Anticommuting sets for the XY model in a field on an open chain of three sites

Each site has a spin ½ with Pauli matrices X, Y, Z, and a string is a product of these. Enclose the lowest eigenvalue E₀ of
  (a) H = −2X₁X₂ − 2X₂X₃ + 3Y₁Y₂ + 3Y₂Y₃ − 5Z₁ − 4Z₂ − 5Z₃
  (b) H = X₁X₂ − 2X₂X₃ − 3Y₁Y₂ − 3Y₂Y₃ − 3X₁ − 5X₂ − 3X₃
  (c) H = −X₁X₂ − X₂X₃ − 4Y₁Y₂ − 4Y₂Y₃ − X₁ − 4X₂ − X₃

Bounds are rounded outwards (lower ones down, upper ones up). Percentages come from the rounded numbers as printed.

(a) Giving each term its own lowest eigenvalue, E₀ ≥ −24. These terms anticommute:
  X₁X₂ with Y₂Y₃, Z₁, Z₂
  X₂X₃ with Y₁Y₂, Z₂, Z₃
  Y₁Y₂ with Z₁, Z₂
  Y₂Y₃ with Z₂, Z₃
A sum Σ aP of mutually anticommuting strings squares to Σ a², so it is at least −√(Σ a²). Splitting the terms into such groups,
  −5Z₁ − 2X₁X₂ ≥ −√(25 + 4) = −√29
  −4Z₂ + 3Y₁Y₂ − 2X₂X₃ ≥ −√(16 + 9 + 4) = −√29
  −5Z₃ + 3Y₂Y₃ ≥ −√(25 + 9) = −√34
and E₀ ≥ −2√29 − √34 ≥ −16.6013.

Putting a = ⟨P⟩ gives Σ⟨P⟩² ≤ 1 on any such set. These inequalities can be added with weights, even where the sets overlap. The weighted sets
  3 × {X₁X₂, Z₁}
  2 × {Y₁Y₂, Z₁}
  4 × {X₂X₃, Y₁Y₂, Z₂}
  1 × {X₁X₂, Y₂Y₃, Z₂}
  5 × {Y₂Y₃, Z₃}
add up to 4⟨X₁X₂⟩² + 4⟨X₂X₃⟩² + 6⟨Y₁Y₂⟩² + 6⟨Y₂Y₃⟩² + 5⟨Z₁⟩² + 5⟨Z₂⟩² + 5⟨Z₃⟩² ≤ 15. By Cauchy–Schwarz, with each squared coupling divided by its coefficient in that sum,
  ⟨H⟩² ≤ 15·(4/4 + 4/4 + 9/6 + 9/6 + 25/5 + 16/5 + 25/5) = 273,
so E₀ ≥ −√273 ≥ −16.5228.

For an upper bound, take the state (unnormalized, with Z = 1 on ↑):
  4|↑↑↑⟩ + |↑↓↓⟩ + |↓↓↑⟩ on sites 1, 2 and 3, with ⟨Z₁⟩ = ⟨Z₃⟩ = 8/9, ⟨Z₂⟩ = 7/9, ⟨X₁X₂⟩ = ⟨X₂X₃⟩ = 4/9, ⟨Y₁Y₂⟩ = ⟨Y₂Y₃⟩ = −4/9
This gives ⟨H⟩ = −2·(4/9) − 2·(4/9) + 3·(−4/9) + 3·(−4/9) − 5·(8/9) − 4·(7/9) − 5·(8/9) = −148/9 ≤ −16.4444.

Hence −16.5228 ≤ E₀ ≤ −16.4444, a gap of 0.48% of the trial energy's depth below the spectrum's mean (at 0). Numerically (uncertified) E₀ ≈ −16.4551, so the lower bound has 86% of the slack. In the numerical ground state the sets have Σ⟨P⟩² ≈ 0.98, 1.00, 1.00, 1.00, 1.00. Equality in the bound would need, among other things, ⟨Z₁⟩ ≈ 0.91, ⟨Z₃⟩ ≈ 0.91 and ⟨X₁X₂⟩ ≈ 0.45, where that state has 0.89, 0.89 and 0.43.

(b) Term by term, E₀ ≥ −20. These terms anticommute:
  X₁X₂ with Y₂Y₃
  X₂X₃ with Y₁Y₂
  Y₁Y₂ with X₁, X₂
  Y₂Y₃ with X₂, X₃
Grouping the terms,
  −5X₂ − 3Y₁Y₂ ≥ −√(25 + 9) = −√34
  −3X₃ − 3Y₂Y₃ ≥ −√(9 + 9) = −3√2
  −3X₁ + X₁X₂ − 2X₂X₃ ≥ −6 (term by term)
and E₀ ≥ −6 − 3√2 − √34 ≥ −16.0736.

The weighted sets
  3 × {Y₁Y₂, X₁}
  2 × {Y₁Y₂, X₂}
  2 × {X₂X₃, Y₁Y₂}
  1 × {X₁X₂, Y₂Y₃}
  3 × {Y₂Y₃, X₂}
  3 × {Y₂Y₃, X₃}
add up to ⟨X₁X₂⟩² + 2⟨X₂X₃⟩² + 7⟨Y₁Y₂⟩² + 7⟨Y₂Y₃⟩² + 3⟨X₁⟩² + 5⟨X₂⟩² + 3⟨X₃⟩² ≤ 14. By Cauchy–Schwarz,
  ⟨H⟩² ≤ 14·(1 + 4/2 + 9/7 + 9/7 + 9/3 + 25/5 + 9/3) = 232,
so E₀ ≥ −2√58 ≥ −15.2316.

For an upper bound, take the state:
  3|↑↑↑⟩ + 6|↑↑↓⟩ + 7|↑↓↑⟩ + 5|↑↓↓⟩ + 5|↓↑↑⟩ + 7|↓↑↓⟩ + 6|↓↓↑⟩ + 3|↓↓↓⟩ on sites 1, 2 and 3, with ⟨X₁⟩ = ⟨X₂X₃⟩ = 114/119, ⟨X₂⟩ = 6/7, ⟨X₃⟩ = ⟨X₁X₂⟩ = 106/119, ⟨Y₁Y₂⟩ = 2/7, ⟨Y₂Y₃⟩ = 54/119
This gives ⟨H⟩ = 106/119 − 2·(114/119) − 3·(2/7) − 3·(54/119) − 3·(114/119) − 5·(6/7) − 3·(106/119) = −1556/119 ≤ −13.0756.

Hence −15.2316 ≤ E₀ ≤ −13.0756, a gap of 16% of the trial energy's depth below the spectrum's mean (at 0). Numerically E₀ ≈ −13.0971, so the lower bound has over 99% of the slack. In the ground state the sets have Σ⟨P⟩² ≈ 0.99, 0.86, 0.99, 0.99, 0.93, 0.99. Equality in the bound would need, among other things, ⟨X₁X₂⟩ ≈ −0.92, ⟨Y₁Y₂⟩ ≈ 0.39 and ⟨X₂⟩ ≈ 0.92, where that state has 0.91, 0.31 and 0.87.

(c) Term by term, E₀ ≥ −16. Grouping the terms,
  −4X₂ − 4Y₁Y₂ ≥ −√(16 + 16) = −4√2
  −X₃ − 4Y₂Y₃ ≥ −√(1 + 16) = −√17
  −X₁ − X₁X₂ − X₂X₃ ≥ −3 (term by term)
and E₀ ≥ −3 − 4√2 − √17 ≥ −12.7800.

The weighted sets
  1 × {Y₁Y₂, X₁}
  2 × {Y₁Y₂, X₂}
  1 × {X₂X₃, Y₁Y₂}
  1 × {X₁X₂, Y₂Y₃}
  2 × {Y₂Y₃, X₂}
  1 × {Y₂Y₃, X₃}
add up to ⟨X₁X₂⟩² + ⟨X₂X₃⟩² + 4⟨Y₁Y₂⟩² + 4⟨Y₂Y₃⟩² + ⟨X₁⟩² + 4⟨X₂⟩² + ⟨X₃⟩² ≤ 8. By Cauchy–Schwarz,
  ⟨H⟩² ≤ 8·(1 + 1 + 16/4 + 16/4 + 1 + 16/4 + 1) = 128,
so E₀ ≥ −8√2 ≥ −11.3138.

For an upper bound, take the state:
  6|↑↑↓⟩ + 7|↑↓↑⟩ + 6|↑↓↓⟩ + 6|↓↑↑⟩ + 7|↓↑↓⟩ + 6|↓↓↑⟩ on sites 1, 2 and 3, with ⟨X₁⟩ = ⟨X₃⟩ = ⟨X₁X₂⟩ = ⟨Y₁Y₂⟩ = ⟨X₂X₃⟩ = ⟨Y₂Y₃⟩ = 84/121, ⟨X₂⟩ = 72/121
This gives ⟨H⟩ = −84/121 − 84/121 − 4·(84/121) − 4·(84/121) − 84/121 − 4·(72/121) − 84/121 = −1296/121 ≤ −10.7107.

Hence −11.3138 ≤ E₀ ≤ −10.7107, a gap of 5.6% of the trial energy's depth below the spectrum's mean (at 0). Numerically E₀ ≈ −10.7253, so the lower bound has 98% of the slack. In the ground state the sets have Σ⟨P⟩² ≈ 0.95, 0.85, 0.95, 0.95, 0.85, 0.95. Equality in the bound would need, among other things, ⟨X₂⟩ ≈ 0.71, ⟨Y₁Y₂⟩ ≈ 0.71 and ⟨Y₂Y₃⟩ ≈ 0.71, where that state has 0.64, 0.66 and 0.66.